A metal ion with 5 nuclei, in a field

An electron spin 1/2 has H = 600 Sᶻ + Σ A S·I (model values, MHz) with 1 × ⁵⁹Co (I = 7/2, A = 30) and 4 × ¹H (I = 1/2, A = 24). Bound the lowest energy E at M = Sᶻ + Σ Iᶻ = −4, 0 and 2.

Bounds are rounded outwards (lower ones down, upper ones up), and the pieces' minima and the coefficients in Hψ/ψ are rounded down. Gains and percentages come from the printed bounds.

A star of bonds has no sign problem, so by Perron–Frobenius each group's total spin K is maximal in the lowest state, K = (7/2, 2). Give each a piece A S·K + βSᶻ − μm, with m = Sᶻ + Kᶻ. These sum to H − μM if Σβ = 600 + μ, and then E ≥ μM + the sum of their minima. Their lower Breit–Rabi levels are −A/4 − μm − ½√(A²(K+½)² + 2Aβm + β²), or AK/2 ± β/2 − μm in the stretched states m = ±(K+½). With μ = 0, β = (364, 236) gives E ≥ −237.944 − 144.102 = −382.046 at every M.

Barta's bound is E ≥ min Hψ/ψ for any ψ > 0, with the off-diagonal elements made negative. View a group as 2K qubits with n up, and take ψ = Π zⁿ. To the diagonal energy, flip-flops add −Σ|A|z(2K − n)/2 with the electron up, and −Σ|A|n/(2z) with it down.

M = −4. The basis state Sᶻ = −1/2, Kᶻ = (−3/2, −2) gives E ≤ −(600 − 30×3/2 − 24×2)/2 = −253.5. With μ = −17.5 the minima are:
  A = 30, β = 447, at m = −3: −7.5 − 52.5 − ½√(120² − 80460 + 447²) ≥ −242.859
  A = 24, β = 135.5, at m = −5/2 (stretched): 24 − 67.75 − 43.75 ≥ −87.500
So E ≥ −242.859 − 87.500 + 70 = −260.359. With z = (4.108, 1.804), Hψ/ψ is at least:
  electron up, Σn = 1: −294.432 + 76.62n₁ + 33.648n₂, least at (0, 1): −260.784
  electron down, Σn = 2: −223.5 − 18.652n₁ − 18.652n₂, least at (2, 0): −260.804
So E ≥ −260.804 by Barta. Diagonalizing 5 states certifies [−260.2002, −260.2001], with ⟨Kᶻ⟩ ≈ (−1.74, −1.78).

M = 0. The basis state Sᶻ = −1/2, Kᶻ = (5/2, −2) gives E ≤ −(600 + 30×5/2 − 24×2)/2 = −313.5. With μ = −13 the minima are:
  A = 30, β = 372, at m = 1: −7.5 + 13 − ½√(120² + 22320 + 372²) ≥ −203.728
  A = 24, β = 215, at m = −1/2: −6 − 6.5 − ½√(60² − 5160 + 215²) ≥ −118.171
So E ≥ −203.728 − 118.171 = −321.899. With z = (6.8, 2.3), Hψ/ψ is at least:
  electron up, Σn = 5: −600.9 + 117n₁ + 39.6n₂, least at (1, 4): −325.5
  electron down, Σn = 6: −223.5 − 17.206n₁ − 17.218n₂, least at (2, 4): −326.784
So E ≥ −326.784 by Barta. Diagonalizing 10 states certifies [−320.2863, −320.2862], with ⟨Kᶻ⟩ ≈ (1.59, −1.11).

M = 2. The basis state Sᶻ = −1/2, Kᶻ = (7/2, −1) gives E ≤ −(600 + 30×7/2 − 24×1)/2 = −340.5. With μ = −12 the minima are:
  A = 30, β = 341, at m = 3: −7.5 + 36 − ½√(120² + 61380 + 341²) ≥ −190.624
  A = 24, β = 247, at m = −1/2: −6 − 6 − ½√(60² − 5928 + 247²) ≥ −133.121
So E ≥ −190.624 − 133.121 − 24 = −347.745. With z = (11, 14), Hψ/ψ is at least:
  electron up, Σn = 7: −1603.5 + 180n₁ + 180n₂, least at (7, 0): −343.5
  electron down, Σn = 8: −223.5 − 16.364n₁ − 12.858n₂, least at (7, 1): −350.906
So E ≥ −350.906 by Barta. Diagonalizing 9 states certifies [−345.635, −345.634], with ⟨Kᶻ⟩ ≈ (2.71, −0.22).

Each bound's distance from the upper end of E's enclosure, relative to that end's gain below the basis state. The last two bounds optimize a log ψ that is quadratic in the n's:
M | gain | pieces | Barta | quadratic, lower | quadratic, upper
−4 | 6.7001 | 2.4% | 9.0% | −260.2002 (<0.01%) | −260.2001 (<0.01%)
0 | 6.7862 | 24% | 95.8% | −320.46 (2.6%) | −320.2836 (0.038%)
2 | 5.134 | 41% | 103% | −346.23 (12%) | −345.616 (0.35%)